Three spin-½ fermions on a ring with a lattice of six wells

Three spin-½ fermions (ħ = m = 1) move in the continuum on a ring of circumference 12, with −6 ≤ x ≤ 6, in the potential v(x) = −2 cos(πx). They have the Gaussian repulsion w(r) = 0.5 exp(−r²) along the chord r = (12/π)|sin(πΔx/12)|. E is the lowest doublet without flux. What does a flux Φ of half a quantum do?

Bounds, including those on one-particle levels, are rounded outwards (lower ones down, upper ones up). Gaps come from the printed numbers.

The lowest one-particle levels are:
Φ | orbital | free wavenumber | energy to first order in v | certified at least
0 | 1 | 0 | 0 + 0 | −0.380
0 | 2, 3 | ±(1/6)π | 0.137 + 0 ± 0 | −0.281, −0.281
0 | 4, 5 | ±(1/3)π | 0.548 + 0 ± 0 | −0.031, −0.031
0 | 6, 7 | ±(1/2)π | 1.234 + 0 ± 1.000 | 0.142, 2.121
½ | 1, 2 | ±(1/12)π | 0.034 + 0 ± 0 | −0.355, −0.355
½ | 3, 4 | ±(1/4)π | 0.308 + 0 ± 0 | −0.167, −0.167
Dropping w gives E ≥ −2 × 0.380 − 0.281 = −1.041.

A preliminary trial state gives E ≤ −0.93. Bazley's inequality w ≥ P[P(w + c)⁻¹P]⁻¹P − c holds for any projection P and shift c > 0. If P keeps the orbital products with energy under the cutoff −0.93 + 3c, all others stay at or above −0.93, and a finite matrix gives the bound. Projected singly, the pairs in the orbitals (1,1,2), even or odd under exchange, would trade means for harmonic means:
pair | number | ⟨w⟩ | 1/⟨1/(w + 0.02)⟩ − 0.02
(1,1) even | 1 | 0.077 | 0.009
(1,2) odd | 1.5 | 0.077 − 0.072 ≈ 0.005 | 0.001
(1,2) even | 0.5 | 0.077 + 0.072 ≈ 0.149 | 0.023
First order is about −1.041 + 0.077 + 1.5 × 0.005 + 0.5 × 0.149 ≈ −0.882. The cutoff −0.87 keeps six doublets and gives −1.019.

Rayleigh–Ritz gives upper bounds, and gaps are relative to w's effect, 0.103.
c | cutoff | states | lower | upper | gap | time
0.02 | −0.87 | 6 | −1.02 | −0.88 | 136% | 40 ms
0.1 | −0.63 | 18 | −0.967 | −0.928 | 38% | 50 ms
0.7 | 1.17 | 70 | −0.9400 | −0.9371 | 2.8% | 50 ms
1.5 | 3.57 | 240 | −0.93833 | −0.93748 | 0.83% | 0.098 s
3 | 8.07 | 626 | −0.937755 | −0.937696 | 0.057% | 0.31 s
5 | 14.07 | 1512 | −0.9377168 | −0.9377122 | 0.0045% | 1.9 s
At the fixed cutoff 8.07, c = 0.15 gives −0.938326, c = 1.5 gives −0.937806, c = 3 gives −0.937755 and c = 3.3 gives only the omitted states' 8.07 − 3 × 3.3 = −1.83. Altogether −0.9377168 ≤ E ≤ −0.9377122.

The same method encloses the other states.
state | bound without w | main orbitals and weight | lower | upper | minus E
lowest quartet at Φ = 0 | −0.942 | degenerate | −0.9164708 | −0.9164696 | [0.0212414, 0.0212472]
lowest doublet at Φ = ½ | −1.065 | degenerate | −0.9606924 | −0.9606862 | [−0.0229802, −0.0229694]
lowest quartet at Φ = ½ | −0.877 | degenerate | −0.8506949 | −0.8506937 | [0.0870173, 0.0870231]
The flux lowers the ground state by between 0.0229694 and 0.0229802. The ground state is a doublet at both fluxes.

Other repulsions give:
w | ground state at Φ = 0 | at Φ = ½ | shift
0.05 exp(−r²) | doublet [−1.02540, −1.02538] | doublet [−1.04846, −1.04845] | [−0.02308, −0.02305]
0.125 exp(−r²) | doublet [−1.00522, −1.00520] | doublet [−1.02829, −1.02827] | [−0.02309, −0.02305]
0.25 exp(−r²) | doublet [−0.97745, −0.97741] | doublet [−1.00051, −1.00048] | [−0.02310, −0.02303]
0.75 exp(−r²) | doublet [−0.91067, −0.91057] | doublet [−0.93349, −0.93340] | [−0.02292, −0.02273]